Two electrons on a 3-sphere, between two solvable couplings

Two electrons on the surface of a 3-sphere in ℝ⁴ have H = −½(∇₁² + ∇₂²) + V, with V = 30/r along the chord r, for unit radius. For a radius of 30 bohr the energy is E/900 hartree. E is the lowest level of symmetry ¹Fᵉ, whose states are functions of r times (ζ₁z₂ − ζ₂z₁)(ζ₁² − ζ₂²), with ζ = x + iy.

Bounds are rounded outwards (lower ones down, upper ones up), and λ's fraction of the way between the solvable couplings is rounded down. Relative errors come from the printed numbers.

Write the state as f(r) times the free state with orbital momenta 1 and 3. On f, H = 9 + K + V, and means ⟨…⟩ have the weight r⁶(4 − r²)^(5/2) on [0, 2]. Here Krᵏ = ¼k(k + 12) rᵏ − k(k + 5) rᵏ⁻². With V = λ/r and ε = E − 9, f = Σcₖrᵏ needs k(k + 5)cₖ = λcₖ₋₁ + [¼(k − 2)(k + 10) − ε]cₖ₋₂, with c₀ = 1.

To end at degree 4 the series needs ε = 16, and then c₁ = (1/6)λ, c₂ = −8/7 + (1/84)λ², c₃ = −(61/448)λ + (1/2016)λ³, c₄ = 2/7 − (109/16128)λ² + (1/72576)λ⁴ and c₅ = (1671/89600)λ − (7/38400)λ³ + (1/3628800)λ⁵. The largest zero of c₅, λ² = 1323/4 + √(667521/16), λ ≈ 23.13017, gives the nodeless ground state f ≈ 1 + 3.855r + 5.226r² + 2.989r³ + 0.6138r⁴.

To end at degree 5 the series needs ε = 85/4, and then c₁ = (1/6)λ, c₂ = −85/56 + (1/84)λ², c₃ = −(253/1344)λ + (1/2016)λ³, c₄ = 1615/2688 − (481/48384)λ² + (1/72576)λ⁴, c₅ = (89/1792)λ − (103/345600)λ³ + (1/3628800)λ⁵ and c₆ = −1615/33792 + (6571/4257792)λ² − (1/178200)λ⁴ + (1/239500800)λ⁶. The largest zero of c₆, λ ≈ 31.27384, gives likewise f ≈ 1 + 5.212r + 10.13r² + 9.285r³ + 4.058r⁴ + 0.6813r⁵.

ε(λ) is concave, being a minimum of linear functions, and λ = 30 lies at least 0.84357 of the way from 23.13017 to 31.27384, so ε ≥ 16 + 0.84357 × 21/4 ≥ 20.4287. The two exact states, used as trial states, give the tangents 16 + 6.86983 × 0.652808 ≤ 20.4847 and 85/4 − 1.27384 × 0.637326 ≤ 20.4382, whose slopes are their means of 1/r.

At λ = 30 itself, take ε = 20.39, the best from a scan, and stop at degree 5, working with exact coefficients and rounding only for display:
f ≈ 1 + 5r + 9.2579r² + 8.0015r³ + 3.2245r⁴ + 0.47203r⁵
(K + V − 20.39)f ≈ 0.005260r⁴ + 0.4059r⁵.
Both are positive, so Barta gives ε ≥ 20.39.
With 21.62 and degree 4:
f ≈ 1 + 5r + 9.17r² + (733/96)r³ + 2.6388r⁴
(K + V − 21.62)f ≈ −0.01502r³ − 14.83r⁴.
Their signs differ everywhere, so the mean energy is lower and ε ≤ 21.62.

⟨Krᵏ⟩ = 0 and ⟨r⟩ = μ = (65536/15015)/π ≈ 1.389328 give ⟨r²⟩ = 2, ⟨r³⟩ = (32/15)μ, ⟨r⁴⟩ = 9/2, ⟨r⁵⟩ = (256/51)μ, ⟨r⁶⟩ = 11, ⟨r⁷⟩ = (4096/323)μ and ⟨r⁸⟩ = 143/5, and so on. So Barta's unrounded f has ⟨f²⟩ ≈ 5613.0, mean 20.39 + 0.04681912 and variance 0.0001338. The series ends at degree 6 with one change of sign at λ ≈ 26.04, where the second level is therefore at least 27, and it rises with λ, so Temple subtracts 0.0001338/(27 − 20.43681912).

Against the estimate ε ≈ 20.43680489 from 14 powers:
method | ε | relative error
chord | ≥ 20.4287 | 0.040%
series of degree 5 | ≥ 20.39 | 0.23%
Temple | ≥ 20.4367987 | 3.0×10⁻⁵%
better tangent | ≤ 20.4382 | 0.0068%
series of degree 4 | ≤ 21.62 | 5.8%
mean of Barta's f | ≤ 20.436820 | 7.4×10⁻⁵%
Hence 29.4367987 ≤ E ≤ 29.436820.